Blume–Emery–Griffiths model on the centred rectangular lattice, with J₁, J₃, K₁ and D

The infinite centred rectangular lattice consists of the integer points (x, y) with x + y even, with metric R² = x² + 2y². Each site has a spin S = 0 or ±1, and H = Σ J SᵢSⱼ + Σ K Sᵢ²Sⱼ² + Σ D Sᵢ², counting each pair once, with couplings labelled by symmetry class.

class | R² | example | pairs per site
1 | 3 | (0,0) to (1,1) | 2
3 | 8 | (0,0) to (0,2) | 1

Bound the ground-state energy per site, E₀, for (J₁, J₃, K₁, D) = (−3, 2, 2, 1), (12, 13, −5, 18), (3, 2, 1, 2), (−2, 1, 2, 2), (20, 11, 18, −2), (3, 1, 1, 1) and (−3, −1, 1, 2).

With spatial averages Q = ⟨S²⟩, C = ⟨SᵢSⱼ⟩ and X = ⟨Sᵢ²Sⱼ²⟩, the energy per site is E = 2J₁C₁ + J₃C₃ + 2K₁X₁ + DQ. An inequality that holds in every state of a small cluster can be averaged over all the cluster's symmetry images. That makes it a linear constraint on these moments in any configuration, periodic or not. Below, a, b, c, … are the values on a cluster's sites, in order, and brackets give the classes of their pairs. Each step adds a constraint that the last optimum violates, and minimizes E again. The steps were picked from a wider search, with the final certificate known.

For (−3, 2, 2, 1), E = Q − 6C₁ + 2C₃ + 4X₁. Term by term, E ≥ −8 at the moments (Q, C₁, C₃, X₁) = (0, 1, −1, 0).
On the pair a (0,0), b (1,1) [in class 1], the integer N = a−b has ⟨N⟩ = 0 and ⟨N²⟩ = 2Q − 2C₁, so N(N−1) ≥ 0 gives L₁ = Q − C₁ ≥ 0. It was −1 at the last optimum; now linear programming gives E ≥ −7 at (1, 1, −1, 0).
On the sites of L₁, −ab + a²b² ≥ 0 in all 3² states, so L₂ = −C₁ + X₁ ≥ 0. It was −1; now E ≥ −3 at (1, 1, −1, 1).
On the triangle a (0,0), b (1,1), c (0,2) [ab, bc in class 1; ac in 3], (2b−a−c)(2b−a−c−1) ≥ 0 gives L₃ = 3Q − 4C₁ + C₃ ≥ 0. It was −2; now E ≥ −2 at (1, 1/2, −1, 1/2).
On the sites of L₁, −a² − b² + a²b² ≥ −1 in all 3² states, so L₄ = 1 − 2Q + X₁ ≥ 0. It was −1/2; now E ≥ −9/5 at (3/5, 1/5, −1, 1/5).
On (0,0), (0,2) [in class 3], a² + b² + 2ab ≥ 0 in all 3² states, so L₅ = Q + C₃ ≥ 0. It was −2/5; now E ≥ −4/3 at (2/3, 1/3, −2/3, 1/3).
On the sites of L₃, a² + c² − ab + 2ac − bc ≥ 0 in all 3³ states, so L₆ = Q − C₁ + C₃ ≥ 0. It was −1/3; now E ≥ −3/4 at (3/4, 1/2, −1/4, 1/2).
On the sites of L₃, a² + 2b² + c² − 2ab + 2ac − 2bc − a²b² − b²c² ≥ 0 in all 3³ states, so L₇ = 2Q − 2C₁ + C₃ − X₁ ≥ 0. It was −1/4; now E ≥ −2/3 at (2/3, 1/3, −1/3, 1/3).
The certificate is E + 2/3 = (11/3)L₂ + (2/3)L₄ + (5/3)L₆ + (1/3)L₇, in which no term is negative. From above, a search of periodic cells suggests S = −1 where y ≡ 0, 1 mod 6; S = +1 for 3, 4; otherwise S = 0 (6-site cell). Per cell SᵢSⱼ sums to 4 over 12 and −2 over 6 pairs, which matches the optimum, so E₀ = −2/3.
Relative to the ordering energy (a uniformly random configuration’s energy minus this one’s), 22/9 + 2/3 = 28/9, the gap went 236%, 204%, 75%, 43%, 36%, 21%, 2.7%, 0, and dropping one constraint reopens it to 38% (L₂), 11% (L₄), 11% (L₆) or 2.7% (L₇). For general couplings the multipliers are (4K₁ + D − 2J₁ − 2J₃)/3 on L₂, (J₃ − 2J₁ − 2K₁ − 2D)/3 on L₄, (4J₁ + 4J₃ + 4K₁ + D)/3 on L₆ and (−4J₁ − J₃ − 4K₁ − D)/3 on L₇. Varying K₁ alone, the proof holds for 3/4 ≤ K₁ ≤ 9/4. Below 3/4 the structure is beaten by S = −1 everywhere, with moments (1, 1, 1, 1). Above 9/4 it is beaten by S = −1 at (0,0); S = +1 at (0,2); otherwise S = 0, with periods (2,2), (2,−2) (4-site cell), with moments (1/2, 0, −1/2, 0).

For (12, 13, −5, 18), E = 18Q + 24C₁ + 13C₃ − 10X₁. With L₁ to L₇, E ≥ −34 at (0, −1, 0, 1).
On the sites of L₁, a² + b² − 2a²b² ≥ 0 in all 3² states, so L₈ = Q − X₁ ≥ 0. It was −1; now E ≥ −29 at (1, −1, −1, 1).
On the sites of L₃, a² + 2b² + c² + 2ab + 2ac + 2bc − a²b² − b²c² ≥ 0 in all 3³ states, so L₉ = 2Q + 2C₁ + C₃ − X₁ ≥ 0. It was −2; now E ≥ −5 at (1, 0, −1, 1).
The certificate is E + 5 = 2L₄ + 12L₉ + 2(1 − Q) + (1 + C₃). Take S = −1 where x − y ≡ 0 mod 4; otherwise S = +1 (2-site cell). Per cell SᵢSⱼ sums to 0 over 4 and −2 over 2 pairs, which matches the optimum, so E₀ = −5.
Relative to the ordering energy, 68/9 + 5 = 113/9, the gap went 231%, 191%, 0, and dropping one constraint reopens it to 16% (L₄) or 191% (L₉). As C₁ = (1/2)L₄ + (1/2)L₉ − (1/2)(1 + C₃), any configuration within ε of E₀ has −(1/2)ε ≤ C₁ ≤ (1/4)ε.

For (3, 2, 1, 2), E = 2Q + 6C₁ + 2C₃ + 2X₁. With L₁ to L₉, E ≥ −3 at (1/2, −1, 1, 0).
On the sites of L₁, ab + a²b² ≥ 0 in all 3² states, so L₁₀ = C₁ + X₁ ≥ 0. It was −1; now E ≥ −4/5 at (3/5, −1/5, −3/5, 1/5).
On the sites of L₃, a² + c² + ab + 2ac + bc ≥ 0 in all 3³ states, so L₁₁ = Q + C₁ + C₃ ≥ 0. It was −1/5; now E ≥ −2/3 at (2/3, −1/3, −1/3, 1/3).
The certificate is E + 2/3 = (2/3)L₄ + (4/3)L₉ + (8/3)L₁₀ + (2/3)L₁₁. Take S = −1 where y ≡ 0 mod 3; S = +1 for 2; otherwise S = 0 (3-site cell). Per cell SᵢSⱼ sums to −2 over 6 and −1 over 3 pairs, which matches the optimum, so E₀ = −2/3.
Relative to the ordering energy, 20/9 + 2/3 = 26/9, the gap went 81%, 4.6%, 0, and dropping one constraint reopens it to 12% (L₄), 46% (L₉), 81% (L₁₀) or 4.6% (L₁₁). For general couplings the multipliers are (2J₁ + J₃ − 2K₁ − 2D)/3 on L₄, (4J₁ − J₃ − 4K₁ − D)/3 on L₉, (2J₁ − 2J₃ + 4K₁ + D)/3 on L₁₀ and (4J₃ + 4K₁ + D − 4J₁)/3 on L₁₁. Varying D alone, the proof holds for 0 ≤ D ≤ 3. Below 0 the structure is beaten by S = −1 where x ≡ 0 mod 2; otherwise S = +1 (2-site cell), with moments (1, −1, 1, 1). Above 3 it is beaten by S = 0 everywhere, with moments (0, 0, 0, 0).

For (−2, 1, 2, 2), E = 2Q − 4C₁ + C₃ + 4X₁. With L₁ to L₁₁, E ≥ 0 at (0, 0, 0, 0).
The certificate is E = L₁ + 2L₂ + L₆ + 2X₁. Take S = 0 everywhere. Per cell SᵢSⱼ sums to 0 over 2 and 0 over 1 pairs, which matches the optimum, so E₀ = 0.
Relative to the ordering energy, 28/9, dropping one constraint reopens the gap to 16% (L₂). Dropping just L₁ or L₆ costs nothing. As Q = L₁ − L₂ + X₁, and Q ≥ 0 always, any configuration within ε of E₀ has 0 ≤ Q ≤ ε.

For (20, 11, 18, −2), E = −2Q + 40C₁ + 11C₃ + 36X₁. With L₁ to L₁₁, E ≥ −13/2 at (1/2, 0, −1/2, 0).
The certificate is E + 13/2 = (13/2)L₄ + (1/2)L₅ + (59/2)L₁₀ + (21/2)L₁₁. Take S = −1 at (0,0); S = +1 at (0,2); otherwise S = 0, with periods (2,2), (2,−2) (4-site cell). Per cell SᵢSⱼ sums to 0 over 8 and −2 over 4 pairs, which matches the optimum, so E₀ = −13/2.
Relative to the ordering energy, 44/3 + 13/2 = 127/6, dropping one constraint reopens the gap to 31% (L₄), 111% (L₁₀) or 9.9% (L₁₁). Dropping just L₅ costs nothing. The simpler choice of S = −1 where y ≡ 0 mod 3; S = +1 for 2; otherwise S = 0 (3-site cell) has moments (2/3, −1/3, −1/3, 1/3), so the certificate's nonzero term is L₅ = 1/3, and it lies (1/2)·(1/3) = 1/6 above the lower bound.

For (3, 1, 1, 1), E = Q + 6C₁ + C₃ + 2X₁. With L₁ to L₁₁, E ≥ −2 at (1, −1, 1, 1).
The certificate is E + 2 = L₉ + 3L₁₀ + (1 − Q) + (1 + C₁). Take S = −1 where x ≡ 0 mod 2; otherwise S = +1 (2-site cell). Per cell SᵢSⱼ sums to −4 over 4 and 2 over 2 pairs, which matches the optimum, so E₀ = −2.
Relative to the ordering energy, 14/9 + 2 = 32/9, dropping one constraint reopens the gap to 28% (L₉) or 70% (L₁₀). The simpler choice of S = 0 everywhere has moments (0, 0, 0, 0), so the certificate's nonzero terms are 1 − Q = 1 and 1 + C₁ = 1, and it lies 1 + 1 = 2 above the lower bound.

For (−3, −1, 1, 2), E = 2Q − 6C₁ − C₃ + 2X₁. With L₁ to L₁₁, E ≥ −3 at (1, 1, 1, 1).
The certificate is E + 3 = 2L₁ + 2L₂ + 2(1 − C₁) + (1 − C₃). Take S = −1 everywhere. Per cell SᵢSⱼ sums to 2 over 2 and 1 over 1 pairs, which matches the optimum, so E₀ = −3.
For general couplings the multipliers are D on L₁, 2K₁ on L₂, −2J₁ − 2K₁ − D on (1 − C₁) and −J₃ on (1 − C₃). Varying D alone, the proof holds for 0 ≤ D ≤ 4.

The searches whose results were kept took 0.2 s.